A moment bootstrap for the Hubbard model with exchange on the square lattice at n = 1

Spin-½ electrons move on an infinite two-dimensional lattice. The bond vectors, in the lattice basis, are (1,0), (0,1). Each site has four bonds.

  H = Σ_bonds [−t T_ij + J S_i·S_j] + Σ_sites (U/2) q_i²,

with T_ij = Σ_σ (c†_iσ c_jσ + h.c.), q_i = n_i − 1 and S_i the spin at i. Here t = 1, J = −0.4 and U = 8. There is n = 1 electron per site, and e is the ground-state energy per site. Which families of operators raise the lower bound on e most?

Bounds on e are rounded outwards (lower ones down, upper ones up). Gaps and percentages come from the rounded bounds.

For any operators O_a, the matrix ⟨O_a† O_b⟩ is positive semidefinite. The expectation values (moments) of a ground state averaged over the symmetries of H, particle–hole included, obey this. So the least energy of all symmetric moments that do, and that have the given density, is a lower bound, which a sum of squares certifies. Sites are named by position, so 10 is the site at (1,0). The equation of motion
  [c↑(11), H] = −[c↑(01) + c↑(10) + c↑(12) + c↑(21)] + 8(n↓(11) − ½) c↑(11) − 0.2([S(01) + S(10) + S(12) + S(21)]·σ c(11))↑
suggests which O to try, with σ the Pauli matrices.

Positive density matrices on single bonds, kept throughout, give e ≥ −2.0463. At that optimum the amplitudes g = ⟨c†_i↑ c_j↑⟩ around a site have Σg² = 4 × 0.4602² ≈ 0.847, above Pauli's limit ⟨n↑⟩(1 − ⟨n↑⟩) = 0.500 × 0.500 ≈ 0.250. Operators are taken from windows: those of radius 0 to 2, counted in bonds, around the sites 00 01 02 10 11 hold 5, 14 and 27 sites. Taking as O every c_i and c†_i in the largest window gives −1.1249. That optimum has Σg² = 4 × 0.2134² ≈ 0.182. The site is empty, spin up, spin down or doubly occupied with probabilities 0.04657, 0.45343, 0.45343 and 0.04657, for which Cauchy–Schwarz allows 0.45343(√0.04657 + √0.04657)² ≈ 0.084, so no state has these moments. Adding b_iσ = (2n_i,−σ − 1)c_iσ gives −0.7568. With windows of radius 0, 1 and 2 this bound is −0.9660, −0.7669 and −0.7568.

Upper bounds come from trial states. Uncorrelated sites, filled at random so as to minimize just the on-site terms, have energy 0. A Hartree–Fock state in a doubled cell (local spins up to 0.44, hardly any net spin) gives e ≤ −0.2937. Separate strips holding 7/8 of the bonds, in matrix-product states of bond dimension 50, give e ≤ −0.2617. A gap is the distance from a lower bound to −0.2937, relative to the energy 0.2937 gained over the uncorrelated sites.

Each round now tries every remaining family and keeps the best. One-site operators fill the window of radius 2, and the others that of radius 1, which has 19 bonds. Here a pair i, j is a bond; a triple i, j, k is any three connected sites. Adjoints and all spin components are included. The 4-site ρ is the density matrix of the sites 00 01 10 11. A ground state also has ⟨[H, O]⟩ = 0, which is tried for number-conserving O of low degree whose equation needs no new moments. Each entry is the rise of the rounded lower bound, in percent of the distance 0.4631 from −0.7568 to the upper bound, and 0 stands for anything under 0.05.
family | new moments at first | round 1 | round 2 | round 3 | round 4 | round 5 | round 6
{n_i, n_i², S_i, c†_i c_j} | 139 | 26.3 | 0 | 0 | 0 | 0 | 0
{c_i c_i, c_i c_j} | 53 | 26.3 | 0 | 0 | 0 | 0 | 0
q_i c_j | 67 | 22.4 | 0.6 | 0.3 | 0.3 | 0.6 | kept
S_i c_j | 92 | 61.2 | kept | kept | kept | kept | kept
c†_i c_j c_j | 67 | 18.8 | 0.8 | 0.4 | 0.4 | kept | kept
S_i S_j | 51 | 0 | 0 | 0 | 0 | 0 | 0
{c†_i b_j, b†_i b_j} | 272 | 0.9 | 0 | 0 | 0 | 0 | 0
S_i b_j | 92 | 35.8 | 8.1 | kept | kept | kept | kept
c_i c_j c_k | 217 | 0 | 0 | 0 | 0 | 0 | 0
4-site ρ | 96 | 22.2 | 1.2 | 1.3 | kept | kept | kept
⟨[H, O]⟩ = 0 | 0 | no equations | no equations | no equations | no equations | 0 | 0.3
Most of what S_i b_j offered in round 1 is also supplied by S_i c_j. Most of what {n_i, n_i², S_i, c†_i c_j} offered in round 1 is also supplied by S_i c_j.

In the ladder each row adds to those above it. The last columns are some uncertified means at one optimum. Sums and limits use their unrounded values.
added | moments | largest matrix | seconds for this solve alone | lower bound | gap | q_i² | T_ij | S_i·S_j | Σg² | its Cauchy–Schwarz limit
bonds only | 7 | 4 | <0.1 | −2.0463 | 597% | 0.304 | 1.841 | −0.522 | 0.847 | 0.212
c_i | 15 | 27 | <0.1 | −1.1249 | 283% | 0.093 | 0.854 | −0.262 | 0.182 | 0.084
b_i | 32 | 54 | <0.1 | −0.7568 | 158% | 0.117 | 0.601 | 0.028 | 0.090 | 0.103
S_i c_j | 124 | 92 | 0.2 | −0.4736 | 61% | 0.144 | 0.543 | −0.047 | 0.074 | 0.123
S_i b_j | 287 | 130 | 0.7 | −0.4362 | 49% | 0.161 | 0.572 | −0.081 | 0.082 | 0.135
4-site ρ | 371 | 130 | 0.9 | −0.4304 | 47% | 0.159 | 0.570 | −0.093 | 0.081 | 0.134
c†_i c_j c_j | 506 | 168 | 1 | −0.4287 | 46% | 0.159 | 0.570 | −0.096 | 0.081 | 0.134
q_i c_j | 675 | 206 | 3 | −0.4258 | 45% | 0.158 | 0.570 | −0.101 | 0.081 | 0.133
⟨[H, O]⟩ = 0 | 675 | 206 | 3 | −0.4246 | 45% | 0.161 | 0.573 | −0.096 | 0.082 | 0.135
all the others at once | 1571 | 226 | 13 | −0.4234 | 44% | 0.160 | 0.570 | −0.096 | 0.081 | 0.134
A spin with four neighbours has Σ_j S_i·S_j ≥ −1.5. In the row 'bonds only', a site holds a spin with probability 0.696, which allows −1.044, yet the sum is −2.087. The later rows respect this to 0.01.

From the bound −0.4246 after round 6, leaving out b_i costs 0.2306; c_i costs 0.1985; S_i c_j costs 0.1146; S_i b_j costs 0.0262; 4-site ρ costs 0.0060; c†_i c_j c_j costs 0.0046; q_i c_j costs 0.0041; ⟨[H, O]⟩ = 0 costs 0.0012.

The gap 0.1297 of the best bound splits among the terms of H by the difference of their uncertified means:
term | coefficient per site | mean in the bound | in the best trial state | part of the gap
q_i² | 4 | 0.1601 | 0.1135 | −0.186
T_ij | −2 | 0.5701 | 0.4592 | 0.222
S_i·S_j | −0.8 | −0.0958 | −0.2130 | 0.094

Result: −0.4234 ≤ e ≤ −0.2937, a gap of 44%.